The 1sσ level of LiH³⁺ at R = 1.5 bohr

An electron in ℝ³ has H = −½Δ − 3/r_A − 1/r_B in atomic units, with A and B fixed 1.5 apart. In ξ = (r_A+r_B)/1.5 and η = (r_B−r_A)/1.5, 1sσ has axial angular momentum m = 0, no node in ξ and no node in η. We enclose the 1sσ eigenvalue E.

Bounds are rounded outwards (lower ones down, upper ones up). Gaps and percentages come from the printed numbers, unless stated otherwise.

At R = 0 the level is the 1s state of charge 4, at −8. At large R, 1sσ becomes A's n = 1 parabolic state with n₁ = 0, n₂ = 0, at −9/2. The multipole series −9/2 − 1/R estimates −5.1667, without proof.

With E = −(8/9)p², 2r_Ar_B(H−E) splits into
X = −∂(ξ²−1)∂ + p²(ξ²−1) − 6ξ on ξ > 1 and Y = −∂(1−η²)∂ + p²(1−η²) − 3η on |η| < 1.
Let α be X's lowest eigenvalue, and β Y's lowest. Both grow with p, and they cancel at the p of 1sσ. So any p and λ with α ≥ λ ≥ −β prove E ≥ −(8/9)p², and the reverse inequalities prove the reverse.

For a lower bound take p = 2.42 and λ = −1.42, and put ν = 6/2p = 150/121 and x = 4.84(ξ−1). Expand in Laguerre functions, f = e^(−x/2) Σ cₖLₖ(x). X is the diagonal 9.68(k+1/2) − ν(ν−1) − 6, plus D†D with D = x d/dx + x/2 − 29/121. D†D is a sum of squares that link neighbouring k. Dropping the squares that reach k ≥ 2 can only lower X + 1.42. It leaves a diagonal tail ≥ 19.3 and this form, exact in the proof and rounded here:
−0.03711c₀² + 9.643c₁² + (0.2397c₀ + c₁)².
Gaussian elimination, here and below on the exact form, gives the pivots 0.0203 (c₀), 7.82 (c₁). Each negative one counts an eigenvalue under λ, and with no negative pivot, α ≥ −1.42.

On series Σ (2l+1)uₗPₗ(η) of Legendre polynomials, Y − 1.42 has the form Σ [(2l+1)(l²+l−4.42)uₗ² + 3(l+1)(uₗ−uₗ₊₁)² + 5.8564(l+1)(l+2)(uₗ−uₗ₊₂)²/(2l+3)]. Dropping the squares that reach l ≥ 6 leaves a tail ≥ 37.58 and this symmetric 6×6 band matrix:
l | diagonal | to l+1 | to l+2 | pivot
0 | 2.484 | −3 | −3.904 | 2.48
1 | 8.768 | −6 | −7.028 | 5.14
2 | 36.84 | −9 | −10.04 | 8.39
3 | 94.10 | −12 | −13.01 | 17.9
4 | 177.3 | −15 | – | 74.9
5 | 309.4 | – | – | 274
With no negative pivot, β ≥ 1.42 and E ≥ −(8/9)(2.42)² ≥ −5.206.

For an upper bound keep every square, but set the coefficients with k ≥ 2 or l ≥ 6 to zero, which can only raise α and β. At p = 2.4, λ = −1.42 and ν = 5/4, X + 1.42 gives
−0.0925c₀² + 9.508c₁² + (0.25c₀ + c₁)² + (−0.75c₁)²,
which is about −0.030 at (c₀, c₁) = (1, 0), so α < −1.42. Y − 1.42 gives Σ [(2l+1)(l²+l−4.42)uₗ² + 3(l+1)(uₗ−uₗ₊₁)² + 5.76(l+1)(l+2)(uₗ−uₗ₊₂)²/(2l+3)], which is about −67 at (u₀, u₁, u₂, u₃, u₄, u₅) = (50, 27, 11, 3, 1, 0). So β < 1.42 and E < −5.120.

Keeping N Laguerre and L Legendre terms, and tuning p, gives these bounds on E. The spreads are the distances between the two bounds on α, and on β, at the true p.
N | L | α spread | β spread | lower | upper | gap/(−E) | time
0 | 0 | – | – | −17.2 | none | – | 5 ms
2 | 2 | 0.0003 | 4 | −12.7 | −4.4 | 160% | 7 ms
2 | 4 | 0.0003 | 0.3 | −5.54 | −5.15 | 7.5% | 5 ms
2 | 6 | 0.0003 | 0.002 | −5.1757 | −5.1732 | 0.048% | 6 ms
3 | 8 | 6×10⁻⁶ | 3×10⁻⁶ | −5.1733703 | −5.1733615 | 0.00017% | 6 ms
4 | 10 | 2×10⁻⁷ | 2×10⁻⁹ | −5.17336280 | −5.17336258 | 4.3×10⁻⁶% | 7 ms
The first row, with no squares, solves 2p + 3/p − 9/p² = 9. With long cuts but one whole group of squares omitted, the bound is −10.8 without p²(1−η²) (109% too low), −6.22 without 3(1−η) (20% too low) and −5.226 without D†D (1.0% too low). The estimate −5.1667 was 0.13% too high.

Uncertified, the eigenfunctions of X and Y for 1sσ have ⟨ξ⟩ = 1.217, ⟨ξ²⟩ = 1.527, ⟨η⟩ = 0.765 and ⟨η²⟩ = 0.643. So ⟨1/r_A⟩ = (4/3)(1.217 + 0.765)/(1.527 − 0.643) = 2.99, ⟨1/r_B⟩ = (4/3)(1.217 − 0.765)/(1.527 − 0.643) = 0.682. Their unrounded values give ⟨−½Δ⟩ = 4.48 and, by the virial theorem, dE/dR = 0.46.

Changing B's charge at R = 1.5, cuts that reach a gap of 0.01% before rounding give:
Z_B | p | N | L | E
0 | 2.3 | 1 | 7 | [−4.5001, −4.4999]
0.25 | 2.3 | 2 | 7 | [−4.6671, −4.6669]
0.5 | 2.3 | 2 | 7 | [−4.8350, −4.8347]
0.75 | 2.4 | 2 | 7 | [−5.0038, −5.0034]
1 | 2.4 | 2 | 7 | [−5.1737, −5.1733]
1.25 | 2.5 | 2 | 7 | [−5.3450, −5.3444]
1.5 | 2.5 | 2 | 7 | [−5.5178, −5.5171]
The lowest m = 0 level is concave in Z_B, with slope −⟨1/r_B⟩, so the chords beside 1 prove 0.678 ≤ ⟨1/r_B⟩ ≤ 0.687.